Thermal correlation of the spin-½ XY ferromagnet in a field on the two-leg ladder at T = 5

The infinite two-leg ladder has sites A and B in each cell (x). With a bare letter meaning cell 0, the bonds of type 1 are the translates of A–A(1) and B–B(1); those of type 2 are the translates of A–B. Each site has Pauli matrices X, Y, Z, and H is the sum of −XᵢXⱼ − YᵢYⱼ over bonds of type 1, −(1/2) XᵢXⱼ − (1/2) YᵢYⱼ over bonds of type 2 and −Zᵢ over sites. Bound ⟨X₁X₂⟩, where spin 1 is on A and spin 2 is on A(1), in any equilibrium state at temperature T = 5 that has all of H's symmetries.

Bounds are rounded outwards (lower ones down, upper ones up), unless marked "about". Gaps come from the printed numbers.

In equilibrium no local operator a can lower the free energy, which gives the energy–entropy balance ⟨a†[H,a]⟩/T ≥ ⟨a†a⟩ ln(⟨a†a⟩/⟨aa†⟩). The right side is convex, and so at least its tangent (1 + t)⟨a†a⟩ − c⟨aa†⟩ whenever c ≥ eᵗ.

Number the nearby sites 3 = A(−1), 4 = B, 5 = A(2), 6 = B(1). Then [H, X₁] = 2iZ₁Y₂ + 2iZ₁Y₃ + iZ₁Y₄ − 2iY₁ and [H, Z₁] = 2iY₁X₂ + 2iY₁X₃ − 2iX₁Y₂ − 2iX₁Y₃ + iY₁X₄ − iX₁Y₄, and so on. Symmetry, with complex conjugation, reduces the averages needed below to m₁ = ⟨X₁X₂⟩, m₂ = ⟨Z₁Z₂⟩, m₃ = ⟨X₁X₄⟩, m₄ = ⟨X₂X₃⟩, m₅ = ⟨X₂X₄⟩ and m₆ = ⟨Z₁⟩. Each inequality is scaled to whole numbers.

For a lower bound:
a = X₁X₂ + Y₁Y₂ − Z₁Z₂ has ⟨a†a⟩ = 3 + 4m₁ − 2m₂, ⟨aa†⟩ = 3 + 4m₁ − 2m₂ and ⟨a†[H,a]⟩ = 16m₁ + 8m₃ + 16m₄ + 8m₅, and with t = 0, c = 1 gives 2m₁ + m₃ + 2m₄ + m₅ ≥ 0.
a = Z₂ − iX₁Y₂ + iY₁X₂ − Z₁ has ⟨a†a⟩ = 4 − 8m₁ − 4m₂, ⟨aa†⟩ = 4 + 8m₁ − 4m₂ and ⟨a†[H,a]⟩ = −16 + 48m₁ + 16m₂ + 8m₃ − 16m₄ − 8m₅, and with t = 1/8, c = 17/15 gives −95 + 830m₁ + 95m₂ + 48m₃ − 96m₄ − 48m₅ ≥ 0.
a = X₂ + X₁ − iY₁Z₂ − iZ₁Y₂ has ⟨a†a⟩ = 4 + 4m₂, ⟨aa†⟩ = 4 + 8m₁ − 4m₂ and ⟨a†[H,a]⟩ = −8 + 16m₁ − 8m₂ + 8m₃ + 16m₆, and with t = 1/8, c = 17/15 gives −47 + 368m₁ − 319m₂ + 48m₃ + 96m₆ ≥ 0.
Added with weights 190, 4, 1, these make −427 + 4068m₁ + 61m₂ + 430m₃ − 4m₄ − 2m₅ + 96m₆ ≥ 0. As no m exceeds 1 in size, m₁ ≥ −83/2034, about −0.041.

For an upper bound:
a = X₁X₂ + Y₁Y₂ + Z₁Z₂ has ⟨a†a⟩ = 3 − 4m₁ − 2m₂, ⟨aa†⟩ = 3 − 4m₁ − 2m₂ and ⟨a†[H,a]⟩ = 16m₁ + 8m₃ − 16m₄ − 8m₅, and with t = 0, c = 1 gives 2m₁ + m₃ − 2m₄ − m₅ ≥ 0.
a = X₂ + X₁Z₂ + iY₁ + iZ₁Y₂ has ⟨a†a⟩ = 4 − 4m₂, ⟨aa†⟩ = 4 + 4m₂ and ⟨a†[H,a]⟩ = 16m₁ + 8m₃, and with t = 1/2, c = 5/3 gives 5 + 24m₁ + 95m₂ + 12m₃ ≥ 0.
a = Z₂ + iX₁Y₂ − iY₁X₂ − Z₁ has ⟨a†a⟩ = 4 + 8m₁ − 4m₂, ⟨aa†⟩ = 4 − 8m₁ − 4m₂ and ⟨a†[H,a]⟩ = 16 + 48m₁ − 16m₂ + 8m₃ + 16m₄ + 8m₅, and with t = 3/2, c = 9/2 gives 7 − 29m₁ − 7m₂ + m₃ + 2m₄ + m₅ ≥ 0.
Added with weights 14, 1, 14, these make 103 − 354m₁ − 3m₂ + 40m₃ ≥ 0. As no m exceeds 1 in size, m₁ ≤ 73/177, about 0.412.

Imposing this for every a on k connected sites, at 12 equally spaced t up to ±1.1, with stationarity and positive density matrices on k + 1 sites, is a semidefinite program. Gaps are relative to a 14-site cluster's uncertified 0.19.
k | shapes of k sites | unknown averages | m₁ ≥ | m₁ ≤ | gap | time
1 | 1 | 5 | −0.204 | 1.000 | 634% | 0.2 s
2 | 2 | 16 | 0.102 | 0.307 | 108% | 0.3 s
3 | 2 | 80 | 0.138 | 0.251 | 59% | 3 s

At k = 3, the range is [−0.708, 0.708] without the balance inequalities, [0.136, 0.565] with only the negative t, [0.112, 0.253] with only the positive t, and [0.135, 0.262] with four t up to ±0.9. Leaving out stationarity changes neither end by as much as 0.001. At other temperatures, with the t spaced to suit, it is [0.046, 0.053] at T = 20, [0.085, 0.113] at T = 10, [0.173, 0.501] at T = 5/2 and [0.165, 0.662] at T = 5/4.